Moment hierarchy for a compass-type model on the J₁–J₂–J₃ square lattice, K = (1, 0.5, 0.5)

Spins 1/2 with Pauli matrices σ = (X, Y, Z) sit on the infinite J₁–J₂–J₃ square lattice. Its 2D cell has one site (A), and A(1,0) is A shifted by (1,0) cells. Each cell's six bonds form three symmetry classes:
class 1, K₁ = 1: x-bonds A–A(1,0), A–A(0,1) (first neighbours, making a connected net)
class 2, K₂ = 0.5: x-bonds A–A(1,1), A–A(1,−1) (second neighbours, making separate nets)
class 3, K₃ = 0.5: y-bonds A–A(2,0), A–A(0,2) (third neighbours, making separate nets)
H = Σ K σᵞᵢσᵞⱼ counts each bond once. Here γ is the bond's own axis. Bound the ground-state energy per site, e.

Bounds and proved ranges are rounded outwards (lower ends down, upper ends up). Gaps and percentages come from the printed numbers.

Let k₁, k₂, k₃ be the means of ⟨σᵞσᵞ⟩ over each class. Then e = 2k₁ + k₂ + k₃. Squares give a first bound. Products are symmetrized, so that anticommuting strings cancel, and a string outside H is bounded by ±1.
Call A site 0 and A(1,0), A(−1,0), A(0,1), A(0,−1), A(1,1), A(1,−1), A(−1,1), A(−1,−1), A(2,0), A(−2,0), A(0,2), A(0,−2) sites 1 to 12, with T₁ = X₀X₁+X₀X₂+X₀X₃+X₀X₄, T₂ = X₀X₅+X₀X₆+X₀X₇+X₀X₈ and T₃ = Y₀Y₉+Y₀Y₁₀+Y₀Y₁₁+Y₀Y₁₂. For V = 3.3 + T₁ + 0.24 T₂ + 0.56 T₃,
  0 ≤ V² = 10.89 + 6.6 T₁ + 1.584 T₂ + 3.696 T₃ + T₁² + 0.48 T₁T₂ + 1.12 T₁T₃ + 0.0576 T₂² + 0.2688 T₂T₃ + 0.3136 T₃².
On average T₁ = 4k₁, T₂ = 4k₂, T₃ = 4k₃, T₁² ≤ 8 + 8k₂, T₁T₂ ≤ 8 + 8k₁, T₁T₃ = 0, T₂² ≤ 16, T₂T₃ = 0 and T₃² ≤ 16, so 30.24 k₁ + 14.336 k₂ + 14.784 k₃ ≥ −28.6692.
Multiplying by 0.06614 gives e ≥ −1.89619 + R, with the remainder R = −0.00008 k₁ + 0.05182 k₂ + 0.02219 k₃ (rounded away from zero). Since k₁ ≤ 1, k₂ ≥ −1 and k₃ ≥ −1, R ≥ −0.07409. So e ≥ −1.9703.

Any state bounds e from above. These repeat a unit along the given cell vectors, perhaps with commuting or disjoint gates on top, so that interval arithmetic can evaluate them on the infinite lattice.
optimized unit | repeated by | e ≤
two unentangled spins | (1,1) (1,−1) | −1 + 10⁻⁶
two spins with 12 commuting gates exp(−iθSᶻSᶻ), one a bond, in local axes | (1,1) (1,−1) | −1.0610
one 16-site cluster | (4,0) (0,4) | −1.1663
one 16-site cluster joined by three 4-site gates | (4,0) (0,4) | −1.2084

The matrix ⟨P†Q⟩ over any list of operators is positive semidefinite in every state. A ground state averaged over symmetries keeps its energy, so entries can be equated under translations and 8 point operations, and many vanish or coincide by spin symmetries and time reversal. Optimizing over the remaining entries, or moments, is a semidefinite program, whose dual certificate is verified in interval arithmetic. The list is centred on A, with 1 included, and reach is the sum of an operator's sites' distances from the centre, in bonds. For example, with A, A(1,0), A(1,1), A(2,0) as sites 0 to 3, the matrix's real part includes
P \ Q | X₀ | X₁ | X₂ | iZ₀Y₃
X₀ | 1 | k₁ | k₂ | k₃
X₁ | k₁ | 1 | k₁ | 0
X₂ | k₂ | k₁ | 1 | 0
iZ₀Y₃ | k₃ | 0 | 0 | 1

rung | operators added (how many) | moments | e ≥ | relative gap to −1.2084 | uncertified k₁, k₂, k₃ | seconds
1 | X, Y, Z to reach 1 (39); H's own bond strings to reach 1 (12) | 14 | −1.5409 | 28% | −0.25, −0.25, −0.78 | <0.1
2 | X, Y, Z to reach 2 (123); H's own bond strings to reach 2 (42) | 92 | −1.5409 | 28% | −0.25, −0.25, −0.78 | <0.1
3 | other Pauli strings on bonds to reach 2 (336) | 279 | −1.2883 | 6.6% | −0.24, −0.09, −0.73 | 0.2
4 | products of spins two steps apart to reach 2 (576) | 1243 | −1.2793 | 5.9% | −0.24, −0.06, −0.74 | 1
5 | three-spin products to reach 2 (1782) | 1243 | −1.2747 | 5.5% | −0.23, −0.08, −0.73 | 2
6 | X, Y, Z to reach 3 (255); H's own bond strings to reach 4 (178); other Pauli strings on bonds to reach 4 (1424) | 5349 | −1.2482 | 3.3% | −0.21, −0.06, −0.76 | 63
Three-spin products live on connected triples.

Starting from rung 5's −1.2747, each group of operators is either dropped or extended by one shell, and the extensions' gains were used to choose rung 6:
operators | e ≥ if dropped | next reach (how many) | moments | e ≥ if extended
X, Y, Z | −1.2747 | 3 (255) | 2944 | −1.2618
H's own bond strings | −1.2747 | 3 (114) | 1661 | −1.2666
other Pauli strings on bonds | −1.2775 | 3 (912) | 2563 | −1.2549
products of spins two steps apart | −1.2836 | not run | – | –
three-spin products | −1.2793 | not run | – | –
Dropping products of spins two steps apart costs most, 0.0089 or 13% of that rung's gap. Of the extensions that were run, that of other Pauli strings on bonds gains most, 0.0198 or 30% of that rung's gap. Adding other Pauli strings on bonds gained 0.2526 at first, but only 0.0028 of that is lost by dropping them now.

Rung 6 raises the −1.9703 worked out above to −1.2482, with a separate certificate that isn't printed. So −1.2482 ≤ e ≤ −1.2084, which is 0.2084 to 0.2482 below the unentangled state's −1. Diagonalizing 16 sites with periods (3,2) (2,−4) gives an uncertified −1.0582, which the upper bound rules out for the infinite lattice. Minimizing and maximizing a mean under rung 5 and e ≤ −1.2084 bounds it too.
symmetry-averaged mean | rung 6, uncertified | best trial state | proved range
k₁ | −0.214 | −0.181 | −0.583 to −0.070
k₂ | −0.058 | −0.003 | −0.541 to 0.426
k₃ | −0.762 | −0.843 | −0.934 to −0.376

At other values of K₂, rung 5 and a state with commuting gates, its repeating unit and angles chosen afresh for each row, give these bounds, beside the rung's uncertified means:
K₂ | e ≥ | e ≤ | relative gap | k₁ | k₂ | k₃
−0.1 | −2.2293 | −2.2282 | 0.049% | −0.99 | 0.99 | −0.06
0.1 | −1.8365 | −1.8344 | 0.11% | −0.98 | 0.98 | −0.08
0.3 | −1.4509 | −1.4441 | 0.47% | −0.94 | 0.94 | −0.13
0.7 | −1.4607 | −1.4441 | 1.1% | −0.02 | −0.88 | −0.18
0.9 | −1.8386 | −1.8344 | 0.23% | −0.002 | −0.97 | −0.09
1.3 | −2.6249 | −2.6239 | 0.038% | −0.0002 | −0.99 | −0.05